Bounds on the charge dispersion of a superconducting island with Josephson energy −10 cos φ − 0.6 cos 2φ

A superconducting island has H = 4(n − g)² + V in units of its charging energy e²/2C, with V = −10 cos φ − 0.6 cos 2φ. The phase φ has period 2π, and n = −i d/dφ counts Cooper pairs, with no cut-off. The offset charge is g. V has a local minimum of −10.6 at φ = 0; a local maximum of 9.40 at φ = π. Bound the charge dispersion, Δ, which is the ground energy at g = ½ minus that at g = 0.

Bounds, including derived ones, are rounded outwards (lower ones down, upper ones up). Percentages and the relative width of Δ's interval come from the printed numbers.

Gauging g away makes ψ periodic at g = 0 and antiperiodic at g = ½. Let E₀ be the lowest periodic level, and E₊ and E₋ the lowest even and odd antiperiodic ones, so that Δ = min(E₊, E₋) − E₀. In z = cos φ, V = −1.2z² − 10z + 0.6. Each of these states has the sign of a known function G, so μₜ = ∫zᵗ Gψ dφ are moments of a positive measure (Handy and Bessis). Write (H − E)Gh = GR, with primes for d/dz. Then ∫GRψ = 0 for h = zᵗ is their recursion, and their Hankel minors are nonnegative.
For E₀, with G = 1 and μ₀ = 1:
  R = (4z² − 4)h″ + 4zh′ + (−1.2z² − 10z + 0.6 − E)h
  −1.2μₜ₊₂ − 10μₜ₊₁ + [0.2(20t² + 3) − E]μₜ − 4t(t − 1)μₜ₋₂ = 0
  μ₂ = (3 − 5E − 50μ₁)/6
  μ₃ = (−75 + 125E + 1319μ₁ − 15Eμ₁)/18
  μ₄ = (3777 − 7540E + 75E² − 78400μ₁ + 1500Eμ₁)/108
  μ₂ − μ₁² = (3 − 5E − 50μ₁ − 6μ₁²)/6 ≥ 0
For E₊, with G = cos(φ/2) and μ₀ = 1:
  R = (4z² − 4)h″ + (8z − 4)h′ + (−1.2z² − 10z + 1.6 − E)h
  −1.2μₜ₊₂ − 10μₜ₊₁ + [0.8(5t² + 5t + 2) − E]μₜ − 4tμₜ₋₁ − 4t(t − 1)μₜ₋₂ = 0
  μ₂ = (8 − 5E − 50μ₁)/6
  μ₃ = (−260 + 125E + 1394μ₁ − 15Eμ₁)/18
  μ₄ = (15352 − 8290E + 75E² − 89620μ₁ + 1500Eμ₁)/108
  μ₂ − μ₁² = (8 − 5E − 50μ₁ − 6μ₁²)/6 ≥ 0
For E₋, with G = sin(φ/2) and μ₀ = 1:
  R = (4z² − 4)h″ + (8z + 4)h′ + (−1.2z² − 10z + 1.6 − E)h
  −1.2μₜ₊₂ − 10μₜ₊₁ + [0.8(5t² + 5t + 2) − E]μₜ + 4tμₜ₋₁ − 4t(t − 1)μₜ₋₂ = 0
  μ₂ = (8 − 5E − 50μ₁)/6
  μ₃ = (−140 + 125E + 1394μ₁ − 15Eμ₁)/18
  μ₄ = (9352 − 8290E + 75E² − 88180μ₁ + 1500Eμ₁)/108
  μ₂ − μ₁² = (8 − 5E − 50μ₁ − 6μ₁²)/6 ≥ 0

An h with R > 0 contradicts this, and so excludes E. For G = 1 and E = −6.031,
  h = z⁶ + 100z⁵ + 600z⁴ + 2900z³ + 9600z² + 17460z + 11590
  h′ = 6z⁵ + 500z⁴ + 2400z³ + 8700z² + 19200z + 17460
  h″ = 30z⁴ + 2000z³ + 7200z² + 17400z + 19200
  R = −1.2z⁸ − 130z⁷ − 1569.369z⁶ + 1183.1z⁵ + 1738.6z⁴ − 1322.1z³ − 50.4z² + 117.26z + 53.29
R is positive for −1 < z < 1. As h > 0 too, the local energy E + R/h exceeds E, and E₀ > −6.031 (Barta).
For G = 1 and E = −6.025,
  h = −z⁶ − 100z⁵ − 600z⁴ − 2900z³ − 9600z² − 17480z − 11570
  h′ = −6z⁵ − 500z⁴ − 2400z³ − 8700z² − 19200z − 17480
  h″ = −30z⁴ − 2000z³ − 7200z² − 17400z − 19200
  R = 1.2z⁸ + 130z⁷ + 1569.375z⁶ − 1182.5z⁵ − 1735z⁴ + 1363.5z³ + 284z² − 425z + 148.75
R is positive for −1 < z < 1, with minimum 29 at z ≈ 0.801. Here h < 0, so the local energy E + R/h is below E, and E₀ < −6.025.
For G = cos(φ/2) and E = −6.022,
  h = z⁶ + 100z⁵ + 1000z⁴ + 5500z³ + 21600z² + 51180z + 49600
  h′ = 6z⁵ + 500z⁴ + 4000z³ + 16500z² + 43200z + 51180
  h″ = 30z⁴ + 2000z³ + 12000z² + 33000z + 43200
  R = −1.2z⁸ − 130z⁷ − 2024.378z⁶ − 3861.8z⁵ + 4582z⁴ + 4505z³ − 2284.8z² − 1266.04z + 531.2
R is positive for −1 < z < 1, with minimum 8.5 at z ≈ 0.443. Also h > 0, so E₊ > −6.022.
For G = cos(φ/2) and E = −6.017,
  h = −z⁶ − 200z⁵ − 1300z⁴ − 7200z³ − 28600z² − 67700z − 65500
  h′ = −6z⁵ − 1000z⁴ − 5200z³ − 21600z² − 57200z − 67700
  h″ = −30z⁴ − 4000z³ − 15600z² − 43200z − 57200
  R = 1.2z⁸ + 250z⁷ + 3384.383z⁶ − 3859.4z⁵ − 3462.1z⁴ + 3597.6z³ + 153.8z² − 670.9z + 686.5
R is positive for −1 < z < 1. Here h < 0, so the local energy E + R/h is below E, and E₊ < −6.017.
Together these prove 0.003 < E₊ − E₀ < 0.014. The table has the best bounds found as more moments are used, each with an exactly checked h. Diagonalization guides the search for E.

moments up to | E₀ | E₊ | E₋ | Δ | seconds
z⁴ | [−6.8, −4.9] | [−6.31, −5.4] | [0.4, 3.2] | ≤ 1.4 | 0.08
z⁶ | [−6.042, −6.013] | [−6.0230, −6.0144] | [2.048, 2.091] | ≤ 0.0276 | 0.1
z⁸ | [−6.02822, −6.02806] | [−6.019468, −6.019433] | [2.07293, 2.07313] | [0.008592, 0.008787] | 0.1
z¹⁰ | [−6.02813599, −6.02813561] | [−6.01945278, −6.01945270] | [2.07304183, 2.07304225] | [0.00868283, 0.00868329] | 0.2

The last interval for Δ has a width of 5.3×10⁻⁵ times its midpoint. At g = ½ the ground state is even about φ = 0 in this gauge, and the first excitation energy lies in [8.09249453, 8.09249503].

The same method gives Δ as the capacitance is scaled, with V and the unit of energy kept. The semiclassical estimate is 2ω exp(−S)/√(eπ), where ω is a well's harmonic quantum and S the action under the barrier at ω/2 above the minimum.

factor | Δ | ω | S | estimate | against the nearer bound
0.5 | [0.144373, 0.144399] | 14.09 | 3.855 | 0.204 | 41% above
1 | [0.00868283, 0.00868329] | 9.960 | 6.424 | 0.0111 | 28% above
2 | [0.000164292, 0.000164310] | 7.043 | 10.115 | 1.95×10⁻⁴ | 19% above
3 | [0.00000792830, 0.00000792845] | 5.750 | 12.975 | 9.12×10⁻⁶ | 15% above